Weighted clusters for the spin-1/2 ring-exchange model on the honeycomb lattice with third-neighbour bonds, J = (1, 0.4), K = −0.2

Spins 1/2 sit on the infinite honeycomb lattice with third-neighbour bonds. Its 2D cell has two sites (A1, A2), and A2(−1,0) is A2 shifted by (−1,0) cells. Each cell's six bonds form two symmetry classes:
class 1, J₁ = 1: A1–A2, A1–A2(−1,0), A1–A2(0,−1) (first neighbours, making a connected net)
class 2, J₂ = 0.4: A1–A2(1,−1), A1–A2(−1,1), A1–A2(−1,−1) (third neighbours, making separate nets)
H = Σ J Sᵢ·Sⱼ + K Σ R counts each bond once, with K = −0.2 and ħ = 1. Each cell has a term R on the rings A1–A2(−1,0)–A1(0,1)–A2, A1–A2(−1,1)–A1(0,1)–A2, A1–A2(0,−1)–A1(1,−1)–A2, A1–A2(0,−1)–A1(1,−1)–A2(1,−1), A1–A2(0,−1)–A1(1,0)–A2 and A1–A2–A1(1,0)–A2(1,−1). It is the cyclic permutation of the four spins plus its inverse. Bound the ground-state energy per site, e.

Bounds are rounded outwards (lower ones down, upper ones up), and a tiny safety margin can shift even round values. Unless stated otherwise, gaps and percentages come from the printed numbers.

Let c₁, c₂ be the means of ⟨S·S⟩ over each class and r that of ⟨R⟩ over the rings. Then e = 1.5 c₁ + 0.6 c₂ − 0.6 r. One bond has S·S = −3/4, 1/4 at total spin 0, 1, with levels −0.75, 0.25 in class 1; −0.3, 0.1 in class 2. R lies between −2 and 2. Term by term, e ≥ −(3/2) × 0.75 − (3/2) × 0.3 − 3 × 0.4 = −2.7750.

Any state bounds e from above. These repeat a unit along the given cell vectors, perhaps with commuting or disjoint gates on top, so that interval arithmetic can evaluate them on the infinite lattice.
optimized unit | repeated by | e ≤
two unentangled spins | (1,0) (0,1) | −0.6749
one 16-site cluster | (3,−2) (1,2) | −0.6749
one 14-site cluster joined by three 4-site gates | (2,−3) (1,2) | −0.6749

For Anderson's cluster bound, spread one cell's total couplings, 3 for c₁, 1.2 for c₂ and −1.2 for r, over the matching terms in a cluster, to make an operator W. Averaged over its symmetry copies, ⟨W⟩ = 2e in the ground state, so e ≥ λ/2 for its lowest eigenvalue λ. The weights can be tuned, and other terms added with weights that cancel over equivalent places, since neither changes that average. These are six of 49 clusters tried with tuned weights, each the best trade-off of bound and simplicity in its size range, except IV, picked as a weaker contrast:
I, a square with two of its 14 neighbours: A1, A2, A1(1,−1), A2(1,−1), A1(1,0), A1(0,1)
II, A1 with five of its six neighbours and two further sites: A1, A2, A2(−1,0), A2(0,−1), A2(1,−1), A2(−1,1), A1(1,−1), A1(−1,1)
III, A1 with its six neighbours and four further sites: A1, A2, A2(−1,−1), A2(−1,0), A2(0,−1), A2(1,−1), A2(−1,1), A1(1,−1), A1(−1,1), A1(1,0), A1(0,1)
IV, a class-2 hexagon with six of its 24 neighbours: A1, A2(1,−1), A1(2,0), A2(1,1), A1(0,2), A2(−1,1), A2, A1(1,0), A1(0,1), A2(1,0), A2(0,1), A1(1,1)
V, A1 with its six neighbours and six further sites: A1, A2, A2(−1,0), A2(0,−1), A2(1,−1), A2(−1,1), A2(−1,−1), A1(1,0), A1(−1,0), A1(0,1), A1(0,−1), A1(1,−1), A1(−1,1)
VI, a class-1 bond with its ten neighbours and four further sites: A1, A2, A1(1,1), A2(−1,−1), A1(1,0), A1(0,1), A2(−1,0), A2(0,−1), A1(1,−1), A1(−1,1), A2(1,−1), A2(−1,1), A1(−1,0), A1(0,−1), A2(1,0), A2(0,1)

The table has certified lower bounds on e, with the number of free weights in brackets. The gap is from a row's best bound to the best trial state's energy, relative to 0.5249, that state's depth below the infinite-temperature energy −0.15.
cluster | sites | bonds by class | equal weights | tuned weights | added pair terms | added four-site terms | gap | seconds
I | 6 | 5+2 | −1.4365 | −1.2288 (6) | −1.1992 (11) | −1.1149 (24) | 84% | 0.1
II | 8 | 7+4 | −1.2179 | −1.0892 (5) | −1.0582 (10) | −1.0212 (30) | 66% | 0.3
III | 11 | 11+7 | −1.2145 | −0.9754 (13) | −0.9533 (29) | not run | 53% | 2
IV | 12 | 12+9 | −1.2210 | −1.0610 (3) | −1.0164 (4) | −0.9786 (14) | 58% | 1
V | 13 | 15+9 | −1.0609 | −0.9365 (5) | −0.9186 (12) | −0.9036 (159)* | 44% | 45
VI | 16 | 19+12 | −1.0611 | −0.9237 (14) | −0.9030 (32) | not run | 43% | 55
A * marks a search that stopped early. On VI, tuned weights close 36% of the gap from −1.0611 and added pair terms 5.4%. The 11 sites of III beat the 12 of IV by 0.0253.

Number the sites of VI from 1 to 16. Each row's terms share its weight evenly.
for | terms | equal weight | mean in a ground state of that W | tuned weight
c₁ | 1–2 | 3/19 | −0.242 | 1.123
c₁ | 1–7, 1–8, 2–5, 2–6 | 12/19 | −0.396 | 2.162
c₁ | 3–15, 3–16, 4–13, 4–14 | 12/19 | −0.483 | −0.129
c₁ | 5–11, 6–12, 7–10, 8–9 | 12/19 | −0.257 | −0.052
c₁ | 5–15, 6–16, 7–13, 8–14 | 12/19 | −0.396 | 0.116
c₁ | 9–11, 10–12 | 6/19 | −0.624 | −0.22
c₂ | 1–4, 2–3 | 0.2 | −0.175 | 0.517
c₂ | 1–11, 1–12, 2–9, 2–10 | 0.4 | −0.179 | 0.808
c₂ | 5–8, 6–7 | 0.2 | −0.146 | −0.016
c₂ | 5–16, 6–15, 7–14, 8–13 | 0.4 | −0.250 | −0.109
r | 1–7–6–2, 1–8–5–2 | −0.1 | 0.356 | −0.14
r | 1–2–5–11, 1–8–9–2, 1–12–6–2, 10–7–1–2 | −0.2 | 0.236 | −0.316
r | 5–2–3–15, 6–2–3–16, 13–4–1–7, 14–4–1–8 | −0.2 | 0.590 | −0.207
r | 6–2–5–15, 6–2–5–16, 13–7–1–8, 14–7–1–8 | −0.2 | 0.706 | −0.199
r | 1–8–9–11, 9–2–5–11, 10–7–1–12, 10–12–6–2 | −0.2 | 0.701 | −0.253
r | 5–16–3–15, 6–16–3–15, 13–4–14–7, 13–4–14–8 | −0.2 | 0.922 | −0.036
r | 9–8–5–11, 10–7–6–12 | −0.1 | 0.174 | −0.049
Equal weights let c₁ be −0.624 on 9–11 but −0.242 on the equivalent 1–2. Tuning gives these two terms the weights −0.11 and 1.1, and both means become −0.359 in a mixture of the tuned W's lowest states. For total Sᶻ = 0, 1, 2, 3, 4, W's lowest levels are −1.8474, −1.8473, −1.8208, −1.8071, −1.7281, and no other sector goes below the least of them. With these rounded weights, interval Cholesky factorization proves W ≥ −1.8474, so e ≥ −0.9237.

That optimum still tells apart operators that the lattice makes equivalent. Added terms equalize the sets (a), (b) and (c) in turn, each the best of up to four tried, using 14 of the 18 further free weights.
set | added terms | mean just before its turn | weight
(a) | S·S on 1–5, 1–6, 2–7, 2–8 | 0.168 | −0.203
(a) | S·S on 1–9, 1–10, 2–11, 2–12 | 0.186 | 0.018
(a) | S·S on 1–13, 1–14, 2–15, 2–16 | 0.165 | −0.359
(a) | S·S on 3–5, 3–6, 4–7, 4–8 | 0.208 | 0.48
(a) | S·S on 5–6, 7–8 | 0.183 | −0.106
(a) | S·S on 5–9, 6–10, 7–12, 8–11 | 0.209 | 0.225
(a) | S·S on 9–14, 10–13, 11–15, 12–16 | 0.193 | −0.111
(a) | S·S on 13–14, 15–16 | 0.226 | 0.056
(b) | S·S on 1–3, 2–4 | 0.126 | −0.347
(b) | S·S on 5–10, 6–9, 7–11, 8–12 | 0.160 | 0.154
(b) | S·S on 5–14, 6–13, 7–16, 8–15 | 0.141 | 0.079
(b) | S·S on 9–13, 10–14, 11–16, 12–15 | 0.162 | 0.114
(c) | S·S on 1–15, 1–16, 2–13, 2–14 | −0.133 | 0.258
(c) | S·S on 3–11, 3–12, 4–9, 4–10 | −0.147 | −0.039
(c) | S·S on 5–7, 6–8 | −0.140 | −0.045
(c) | S·S on 5–12, 6–11, 7–9, 8–10 | −0.139 | −0.121
(c) | S·S on 9–15, 10–16, 11–14, 12–13 | −0.147 | −0.053
The 17 earlier weights are now 1.23, 2.348, −0.114, −0.202, −0.117, −0.145, 0.433, 1.003, −0.116, −0.12, −0.197, −0.38, −0.233, −0.189, −0.194, −0.012, 0.005. With this rounding, W ≥ −1.8086, so e ≥ −0.9043, a gain of 0.0194. With unrounded weights, the three steps bring 78%, 18% and 3% of the gain (99% in all, owing to rounding). The table's −0.9030 comes from a separate certificate, with all 32 free weights tuned to seven decimals.

The best lower bound is the table's entry for VI with added pair terms, whose certificate isn't printed. So −0.9030 ≤ e ≤ −0.6749. Diagonalizing 20 sites with periods (4,−2) (1,2) gives an uncertified −0.8807.
uncertified mean | optimum of cluster VI | best trial state | difference × coefficient in e
c₁ | −0.3580 | 0.2500 | 0.9120
c₂ | −0.1915 | 0.2500 | 0.2649
r | 0.4183 | 2.0000 | −0.9490
The last column adds up to 0.2279, which differs from cluster VI's gap of 0.2281 owing to rounding.

Retuning cluster V, without added terms, at other values of K gives these bounds, beside its uncertified means:
K | e ≥ | c₁ | c₂ | r
−0.8 | −4.2751 | 0.25 | 0.25 | 2.00
−0.6 | −3.0751 | 0.25 | 0.25 | 2.00
−0.4 | −1.8751 | 0.25 | 0.25 | 2.00
0 | −0.7180 | −0.37 | −0.27 | 0.24
0.2 | −0.7792 | −0.28 | −0.09 | −0.52
0.6 | −1.5818 | −0.24 | 0.06 | −0.70
Used as a trial state at another K, the original ground state has energy e + (3r)(K + 0.2), which can't be below that row's bound. Since e ≤ −0.6749, K = 0 gives r ≥ (−0.7180 + 0.6749)/0.6 ≥ −0.072.